Bounds on the spread of a π₄ hole in chloranil

Chloranil, C₆Cl₄O₂, has the SMILES O=C1C(Cl)=C(Cl)C(=O)C(Cl)=C1Cl, whose order numbers its heavy atoms. It is held planar, with these (y, z) in Å and their images under y → −y and z → −z: O1 (2.67, 0), C2 (1.45, 0), C3 (0.67, 1.28), Cl4 (1.60, 2.70). Ĥ is the Coulomb Hamiltonian of 10 of its 16 valence π electrons (110 electrons in all are frozen) in 9 orbitals: π₄² π₅² π₆² π₇² π₈² of Hartree–Fock (RHF) in 6-31G, and the 4 virtual π combinations closest to the STO-3G space. Its rounded integrals define a finite-basis problem, not the continuum one. Energies are in eV, with totals counted from E(RHF) = −2214.513 Eh. The Fock levels are π₄ −14.69 (16% each on O1 and O8), π₅ −14.30, π₆ −14.00, π₇ −11.36 (11% each on O1 and O8), π₈ −10.94, π₉ 0.23 (17% each on O1 and O8), π₁₀ 4.21, π₁₁ 5.29 (30% each on C2 and C7) and π₁₂ 9.26 (17% each on C2 and C7). Percentages are uncertified weights of orbitals on atoms and, below, of vectors in excitations i → a of the RHF determinant (only the largest are listed).

ψ is the lowest of 1374 ¹Ag states (in D₂h). An electron is suddenly removed from π₄. Bound the probability F(t) that the ion is left less than t above ψ, from k Lanczos steps on the normalized hole state. Their diagonal and off-diagonal elements a_k and b_k are fixed by its first 2k energy moments (ψ comes from an untimed, verified diagonalization). Bounds are rounded outwards. Widths are taken from the printed bounds; other table entries, intermediate steps and diagnostics use unrounded values.

The π₄ spin orbital has occupation 0.9917, and its hole spreads over 2212 ²B₃u states with mean a₁ = 14.848, against Koopmans' 14.69. The variance, b₁² = 2.211², is 33% π₆ π₇ → π₉, 19% π₆ π₈ → π₁₀ and 8.6% π₅ π₇ → π₁₀. By Cantelli, F(11) ≤ 2.211²/(2.211² + 3.848²) ≈ 0.249 and F(23) ≥ 8.152²/(2.211² + 8.152²) ≈ 0.931.

With a₂ = 23.642 and b₂ = 4.384, the orthonormal polynomials at t = 17 are p₁ = 2.152/2.211 = 0.9733 and p₂ = (−6.642×0.9733 − 2.211)/4.384 = −1.9789. So a line at 17 can hold at most 1/(1 + 0.9733² + 1.9789²) ≈ 0.171. It does so when the Lanczos matrix is extended to 3×3 with the diagonal element 17 − 4.384×0.9733/(−1.9789) ≈ 19.2, which gives the rounded weights 0.8039 at 14, 0.1705 at 17 and 0.0255 at 26.6. By the Chebyshev–Markov–Stieltjes inequalities, its weight below t, without and with that line, encloses the true one: F(17) is in [0.803, 0.975]. No gap is needed.

The chain goes on with (a, b) = (30.1, 9.6), (39.5, 15.8), …, and 32 steps take 54 ms. The table bounds F(t), and its last row the most that any cell of a fine partition of the energy axis can hold:
t | k = 1 | k = 2 | k = 4 | k = 8 | k = 16 | k = 32
11 | [0, 0.249] | [0, 0.042] | [0, 0.005] | [0, 0.002] | [0, 0.001] | [0, 0.001]
13 | [0, 0.589] | [0, 0.249] | [0, 0.055] | [0, 0.038] | [0.003, 0.004] | [0.003, 0.004]
14 | [0, 0.873] | [0, 0.793] | [0, 0.627] | [0, 0.547] | [0.003, 0.016] | [0.003, 0.004]
15 | [0.004, 1] | [0.259, 0.968] | [0.662, 0.939] | [0.749, 0.932] | [0.916, 0.920] | [0.918, 0.919]
16 | [0.213, 1] | [0.664, 0.972] | [0.844, 0.944] | [0.879, 0.935] | [0.917, 0.920] | [0.918, 0.919]
17 | [0.486, 1] | [0.803, 0.975] | [0.883, 0.951] | [0.903, 0.939] | [0.918, 0.922] | [0.918, 0.919]
19 | [0.779, 1] | [0.889, 0.983] | [0.906, 0.970] | [0.917, 0.955] | [0.920, 0.947] | [0.930, 0.933]
23 | [0.931, 1] | [0.935, 1] | [0.944, 0.998] | [0.954, 0.995] | [0.965, 0.991] | [0.972, 0.988]
any one line | ≤ 1 | ≤ 0.96 | ≤ 0.93 | ≤ 0.92 | ≤ 0.92 | ≤ 0.92

Diagonalization (uncertified) finds the main lines 0.92 at 14.25 (87% π₄ hole), 0.012 at 18.07 (49% π₆ π₇ → π₉), 0.0092 at 20.03 (23% π₈² → π₁₁) and 0.013 at 21.48 (29% π₇ π₈² → π₉²). By k = 32, at least 8% of the π₄ hole is provably outside its strongest line.

For each hole, the same bounds on F at a window's two ends bound the weight in it:
hole | occupation | a₁ | b₁ | k | heaviest Ritz line | window | weight in it
π₄ | 0.992 | 14.85 | 2.21 | 32 | 0.915 at 14.25 | 12 to 16 | [0.914, 0.916]
π₅ | 1.000 | 14.31 | 1.69 | 32 | 0.970 at 14.05 | 12 to 16 | [0.971, 0.972]
π₆ | 0.998 | 14.04 | 2.18 | 32 | 0.936 at 13.57 | 12 to 16 | [0.954, 0.955]
π₇ | 0.976 | 11.75 | 1.77 | 32 | 0.976 at 11.49 | 9 to 13 | [0.976, 0.977]
π₈ | 0.983 | 11.23 | 1.87 | 32 | 0.981 at 10.98 | 9 to 13 | [0.980, 0.982]